Temple's bound for HeH₅⁶⁺ as an uneven chain

Nuclei 1–6, of charges 1, 1, 2, 1, 1, 1, are fixed on the z axis at 0, 0.8, 2, 3.2, 4.4 and 5.6. An electron in ℝ³, at distances r₁, …, r₆ from them, has H = −½Δ − 1/r₁ − 1/r₂ − 2/r₃ − 1/r₄ − 1/r₅ − 1/r₆ in atomic units. We enclose its ground energy E from a trial function's mean ⟨H⟩ and variance σ².

Bounds are rounded outwards (lower ones down, upper ones up), and gaps come from the printed numbers. Each basis's ⟨H⟩ and Eckart's numerator are rounded up, and ρ and Eckart's denominator down.

The point group is C∞v, and no two sites are equivalent. The distances, which the sums use unrounded, are
site | to 1 | to 2 | to 3 | to 4 | to 5 | to 6 | others' charge/distance, summed | ⟨H⟩ in its 1s orbital
1 | 0 | 0.8 | 2 | 3.2 | 4.4 | 5.6 | 2.97 | −2.96
2 | 0.8 | 0 | 1.2 | 2.4 | 3.6 | 4.8 | 3.82 | −3.52
3 | 2 | 1.2 | 0 | 1.2 | 2.4 | 3.6 | 2.86 | −4.81
4 | 3.2 | 2.4 | 1.2 | 0 | 1.2 | 2.4 | 3.65 | −3.62
5 | 4.4 | 3.6 | 2.4 | 1.2 | 0 | 1.2 | 3.01 | −3.15
6 | 5.6 | 4.8 | 3.6 | 2.4 | 1.2 | 0 | 2.19 | −2.51

The ground state has no node, so the group leaves it unchanged, and all trial functions below are invariant too. If ρ is at most the next level of that symmetry, then ⟨(H−E)(H−ρ)⟩ ≥ 0, so E ≥ ⟨H⟩ − σ²/(ρ − ⟨H⟩) once ⟨H⟩ < ρ. Birman–Schwinger with N Sturmian shells on each of the 6 sites and a bounded tail certifies these floors under the first three such levels:
N | lowest | second | third | time
2 | −6.86 | −5.30 | −4.98 | 30 ms
4 | −5.31 | −3.99 | −3.69 | 30 ms
6 | −5.02 | −3.75 | −3.40 | 40 ms
8 | −4.95 | −3.70 | −3.31 | 70 ms
12 | −4.91 | −3.68 | −3.27 | 0.2 s
20 | −4.893 | −3.667 | −3.256 | 2.0 s
So take ρ = −3.67.

As a first trial function u, add up
2e^(−4r₂²);
4e^(−0.5r₃²) + 10e^(−4r₃²);
2e^(−4r₄²).
With T = −½Δ and V = T − H, normalized u has ⟨T⟩ = 1.67, ⟨V⟩ = 6.40, ‖Tu‖² = 10.29, 2⟨Tu,Vu⟩ = 35.70 and ⟨V²⟩ = 52.66. So ⟨H⟩ is in [−4.73, −4.72] and σ² = ‖Hu‖² − ⟨H⟩² ≈ 10.29 − 35.70 + 52.66 − 22.32, from unrounded integrals, is at most 4.93, which gives E ≥ −4.73 − 4.93/1.05 ≥ −9.43.

Now give each site Gaussians with exponents 0.1×2.5ʲ, j = 0–31 for s, 1–10 for p, 1–6 for d and 2–4 for f, and keep their combinations of that symmetry; the interval integrals take 16 s. Temple uses the Ritz vector, and Lehmann's bound is Temple's maximized over the basis, which grows in j or in angular momentum, whichever gives the smaller σ². The split is the percentage of σ² within 0.06 of a site, from 0.06 to 0.6, and beyond 0.6 (uncertified).
basis | size | ⟨H⟩ | σ² ≤ | split | Temple | Lehmann | its gap/(−E)
s, j≤3 | 24 | −4.716 | 4.30 | 40/53/7 | −8.83 | −7.50 | 57%
s, j≤6 | 42 | −4.880 | 2.93 | 87/13/<1 | −7.31 | −6.34 | 30%
s, j≤10 | 66 | −4.885 | 0.606 | 94/4/2 | −5.39 | −5.29 | 8.3%
s, j≤15 | 96 | −4.8851 | 0.0921 | 65/21/14 | −4.961 | −4.957 | 1.5%
s, j≤20 | 126 | −4.8851 | 0.0398 | 18/50/32 | −4.918 | −4.915 | 0.61%
sp, j≤20 | 186 | −4.8876 | 0.0137 | 45/36/19 | −4.899 | −4.899 | 0.23%
spd, j≤20 | 222 | −4.88799 | 0.00617 | 98/1/1 | −4.8931 | −4.8930 | 0.10%
spd, j≤25 | 252 | −4.887997 | 0.000762 | 84/10/6 | −4.88863 | −4.88857 | 0.012%
spd, j≤31 | 288 | −4.887997 | 0.000187 | 37/40/23 | −4.88816 | −4.88811 | 0.0023%
spdf, j≤31 | 306 | −4.8879979 | 0.000139 | 43/32/25 | −4.888113 | −4.888076 | 0.0016%
In the last row Temple's bound is 0.000139/1.22 ≈ 0.00011 under ⟨H⟩, and beats the Sturmian floor −4.893.

Raising the top exponent from 9.1×10⁶ to 8.9×10⁸ divides σ² by 8.1 and lifts Temple's bound by 0.0045, while the unrounded ⟨H⟩ moves by less than 10⁻⁹. A missing cusp costs variance in proportion to (charge × ψ)² at the site. The best ψ has |ψ| = 0.10 at {1}, |ψ| = 0.34 at {2}, |ψ| = 1.6 at {3}, |ψ| = 0.32 at {4}, |ψ| = 0.049 at {5} and |ψ| = 0.0051 at {6}, which, counting every site, predicts shares of <1%, 1%, 98%, 1%, <1% and <1%; within 0.06 of the sites, the row spd, j≤20 has <1%, 1%, 98%, 1%, <1% and <1%.

Leaving out some of the 306 functions moves the two unrounded bounds as follows:
left out | ⟨H⟩ rises by | Lehmann falls by
j>10 | 2.2×10⁻⁵ | 0.38
exponents up to 0.25 | 3.8×10⁻⁵ | 0.00014
p | 0.00012 | 0.0026
d | 4.3×10⁻⁵ | 0.00098
f | 8.8×10⁻⁷ | 2.7×10⁻⁵
those on {1} | 0.00014 | 0.00032
those on {2} | 0.0023 | 0.0023
those on {3} | 0.17 | 1.6
those on {4} | 0.0028 | 0.0028
those on {5} | 6.7×10⁻⁵ | 9.9×10⁻⁵
those on {6} | 7.7×10⁻⁷ | 7.3×10⁻⁶

The second level's floor from N = 2, −5.30, is under E itself and can't serve as ρ. With ρ = −3.99 from N = 4, Temple's last gap would be 0.00015 in place of 0.00011. Lehmann's method with two levels under ρ = −3.26 gives E ≥ −4.888056. Its floor for the second level of this symmetry, with the second Ritz value, puts that level in [−3.665114, −3.665042], which is [1.22288, 1.22302] above E. By Eckart's inequality, at most (⟨H⟩ − E)/(ρ − E) ≤ 5.9×10⁻⁵/1.21 ≤ 4.9×10⁻⁵ of the last Ritz vector's squared norm lies outside the true state. Altogether −4.888056 ≤ E ≤ −4.8879979.